Ground state of 5 logarithmic charges on the real line beside 1 fixed charge

5 classical unit charges move on the real line, with the pair energy −ln|x − x′|. Each also has the energy U(x) = x²/2 − 2x − (3/2) ln|x|, from a displaced harmonic trap and a charge 3/2 fixed at 0. Find the lowest energy E₀, and how many charges lie on each side of 0.

Bounds, including the cost of any other n, are rounded outwards (lower ones down, upper ones up). Gaps come from the printed bounds.

With the order fixed, and the number n of charges left of 0, every term is convex, so the energy lies above its tangent plane and a stationary point is that sector's minimum. Following Stieltjes, let y = Π(x − x_i). The force on x_i from the other mobile charges is y″/(2y′), and must equal U′ = x − 2 − (3/2)/x. So xy″ + (−2x² + 4x + 3)y′ vanishes at all 5 zeros of y, and is a multiple of y. The leading power fixes the factor as −10x + λ, with λ still free.

Moving −10xy to the left leaves a tridiagonal eigenvalue problem for λ:
1 ↦ 10x
x ↦ 8x² + 4x + 3
x² ↦ 6x³ + 8x² + 8x
x³ ↦ 4x⁴ + 12x³ + 15x²
x⁴ ↦ 2x⁵ + 16x⁴ + 24x³
x⁵ ↦ 20x⁵ + 35x⁴
The leading minors of λ minus this matrix, by the three-term recursion, are
λ
λ² − 4λ − 30
λ³ − 12λ² − 62λ + 240
λ⁴ − 24λ³ − 8λ² + 1344λ − 180
λ⁵ − 40λ⁴ + 280λ³ + 2624λ² − 15732λ − 20160
λ⁶ − 60λ⁵ + 1010λ⁴ − 1296λ³ − 67652λ² + 200400λ + 415800

The last has 6 real roots. Each gives a y with a different n, as isolating its zeros in interval arithmetic shows, so every sector is covered. Σx and E use the unrounded zeros.
λ | Σx | zeros | n | E, at least
−7.224 | 13.612 | 1.01, 1.846, 2.676, 3.545, 4.535 | 0 | −15.763796
−1.428 | 10.714 | −0.874, 1.479, 2.41, 3.335, 4.364 | 1 | −15.0511
5.101 | 7.45 | −1.255, −0.508, 2.014, 3.053, 4.146 | 2 | −11.5396
12.562 | 3.719 | −1.569, −0.845, −0.332, 2.621, 3.845 | 3 | −5.0517
20.913 | −0.457 | −1.848, −1.14, −0.615, −0.237, 3.382 | 4 | 4.6960
30.076 | −5.038 | −2.102, −1.407, −0.879, −0.471, −0.179 | 5 | 18.0681
Each sector attains its E, so −15.763796 ≤ E₀ ≤ −15.763795, with n = 0. Any other n costs at least 0.71 more. For n = 0, y ≈ x⁵ − 13.61x⁴ + 70.28x³ − 170.7x² + 193.2x − 80.21.

Cluster bounds, for comparison. Averaging over all subsets of m charges, E is 20/(m(m − 1)) times the mean energy of a subset in the weaker field tU, with t = (m − 1)/4. The same equation gives a subset's minimum. The last column is the gap per pair, relative to the unit coupling.
m | t | best positions | minimum | factor | lower bound | gap
2 | 1/4 | 1.448, 3.966 | −2.05771 | 10 | −20.578 | 48%
3 | 1/2 | 1.213, 2.673, 4.264 | −5.37865 | 10/3 | −17.929 | 22%
4 | 3/4 | 1.089, 2.144, 3.222, 4.428 | −9.95953 | 5/3 | −16.600 | 8.4%